Classical Heisenberg spins on the simple cubic lattice, with J₁, J₃ and J₄

The infinite simple cubic lattice consists of the integer points (x, y, z), with metric R² = x² + y² + z². Each site has a classical unit vector S in three dimensions, and H = Σ J Sᵢ·Sⱼ, counting each pair once, with couplings labelled by symmetry class.

class | R² | example | pairs per site
1 | 1 | (0,0,0) to (1,0,0) | 3
3 | 3 | (0,0,0) to (1,1,1) | 4
4 | 4 | (0,0,0) to (2,0,0) | 3

Bound the ground-state energy per site, E₀, for (J₁, J₃, J₄) = (3, 1, 1), (3, −1, 1), (10, −2, 1) and (10, −3, −1).

Lower bounds given as decimals are rounded down. Gaps come from the printed bounds.

The Luttinger–Tisza method relaxes |S| = 1 on every site to ⟨|S|²⟩ = 1 on average. The energy is then a quadratic form in Fourier modes, so E₀ ≥ min λ(k), where λ is Λ = ½ Σ J e^(ik·r), summed over the separations r. Here k·r = ux + vy + wz.
Λ = J₁(cos u + cos v + cos w) + 4J₃ cos u cos v cos w + J₄(cos 2u + cos 2v + cos 2w)

Symmetric points of the zone give:
k₁ = (0°, 0°, 0°): 3J₁ + 4J₃ + 3J₄
k₂ = (180°, 0°, 0°): J₁ − 4J₃ + 3J₄
k₃ = (180°, 180°, 0°): 4J₃ + 3J₄ − J₁
k₄ = (180°, 180°, 180°): 3J₄ − 3J₁ − 4J₃

For (3, 1, 1), in terms of each class's mean C = ⟨Sᵢ·Sⱼ⟩, the energy per site is E = 9C₁ + 4C₃ + 3C₄ ≥ −16. A squared sum of the spins a, b, c, … of a cluster is never negative, and averaging it over the cluster's symmetry images constrains these means. Brackets give the classes of its pairs. Elaborate squares can do better than simple ones, but are listed only where they match the best bound from λ.
On the straight row a (0,0,0), b (1,0,0), c (2,0,0) [ab, bc in class 1; ac in 4], ⟨|a + 2b + c|²⟩ = 6 + 8C₁ + 2C₄, so L₁ = 3 + 4C₁ + C₄ ≥ 0.
On the triangle a (0,0,0), b (2,0,0), c (1,1,1) [ac, bc in 3; ab in 4], ⟨|a + b + 2c|²⟩ = 6 + 8C₃ + 2C₄, so L₂ = 3 + 4C₃ + C₄ ≥ 0. So E + 10 = (9/4)L₁ + (3/4)L₂ + (1 + C₃) ≥ 0.
In floating point, λ = 16, 2, 4, −10 at the symmetric points. The least found is −10, at k₄.
Collinear spins at azimuth k·r on the site at r, with k = (180°, 180°, 180°), all at polar angle 90° (as whenever none is given), have C = (−1, −1, 1) and E = −10. So E₀ = −10. Relative to the size of the upper bound, the gaps were 60% (bonds) and 0 (squares). The lower bound used only ⟨|S|²⟩ = 1, so it holds for every mode. The uniform mode has eigenvalue 16, so at magnetization M, E ≥ −10 + 26M², and a field h ≥ 52, which adds −hM, saturates the spins.

For (3, −1, 1), E = 9C₁ − 4C₃ + 3C₄ ≥ −16.
On a (1,0,−1), b (0,−1,0), c (0,0,0), d (1,0,0), e (0,1,0), f (1,0,1) [ad, bc, cd, ce, df in 1; ac, bd, cf, de in a further class 2, with R² = 2; ab, ae, bf, ef in 3; af, be in 4], ⟨|b + c + e − a − d − f|²⟩ = 6 + 6C₁ − 8C₃ + 4C₄ − 8C₂, so 3 + 3C₁ − 4C₃ + 2C₄ − 4C₂ ≥ 0. On the centred octahedron a (0,0,−1), b (0,−1,0), c (−1,0,0), d (0,0,0), e (1,0,0), f (0,1,0), g (0,0,1) [ad, bd, cd, de, df, dg in 1; ab, ac, ae, af, bc, be, bg, cf, cg, ef, eg, fg in 2; ag, bf, ce in 4], ⟨|a + b + c + 3d + e + f + g|²⟩ = 15 + 36C₁ + 6C₄ + 24C₂, so 5 + 12C₁ + 2C₄ + 8C₂ ≥ 0. Adding these two with weights 2 and 1 cancels C₂ and leaves L₃ = 11 + 18C₁ − 8C₃ + 6C₄ ≥ 0. So E + 11/2 = (1/2)L₃ ≥ 0.
Here λ = 8, 10, −4, −2 at the symmetric points. A numerical search suggests the line k = (q, q, q). Along it, with t = cos q, λ = −4t³ + 6t² + 9t − 3, which is least at t = −1/2. The least found is −11/2, at k = (120°, 120°, 120°).
Coplanar spins with k = (120°, 120°, 120°) have C = (−1/2, −1/8, −1/2) and E = −11/2. So E₀ = −11/2. The gaps were 191% (bonds) and 0 (squares).

For (10, −2, 1), E = 30C₁ − 8C₃ + 3C₄ ≥ −41.
On a (0,0,0), b (1,0,0), c (0,1,0), d (0,0,1), e (1,1,1) [ab, ac, ad in 1; bc, bd, be, cd, ce, de in 2; ae in 3], ⟨|2a + b + c + d − e|²⟩ = 8 + 12C₁ − 4C₃, so L₄ = 2 + 3C₁ − C₃ ≥ 0. So E + 102/5 = (9/5)L₁ + (1/5)L₃ + (32/5)L₄ ≥ 0.
Here λ = 25, 21, −15, −19 at the symmetric points. A numerical search suggests the line k = (180°, 180°, q). Along it, with t = cos q, λ = 2t² + 2t − 19, which is least at t = −1/2, where it is −39/2. The least found is −39/2, at k = (180°, 180°, 120°). A grid of N steps along each reciprocal period misses at most B(2π/N)²/8, where B sums bounds on Λ's second derivatives in those phases. With B = 66, the grids N = 8, 64, 8192 (refined only where needed, in interval arithmetic) have the least λ = −19.4142, −19.4984, −39/2, and so prove E₀ ≥ −24.6, −19.578, −19.5001, in 0.2 s.
Coplanar spins with k = (180°, 180°, 120°) have C = (−5/6, −1/2, 1/2) and E = −39/2. So −19.5001 ≤ E₀ ≤ −39/2. The gaps were 110% (bonds), 4.6% (squares) and 0.00051% (Luttinger–Tisza, all from the grid and rounding).

For (10, −3, −1), E = 30C₁ − 12C₃ − 3C₄ ≥ −45. Better, E + 25 = 10L₄ + 2(1 − C₃) + 3(1 − C₄) ≥ 0.
Here λ = 15, 19, −25, −21 at the symmetric points. The least found is −25, at k₃.
Collinear spins with k = (180°, 180°, 0°) have C = (−1/3, 1, 1) and E = −25. So E₀ = −25. The gaps were 80% (bonds) and 0 (squares).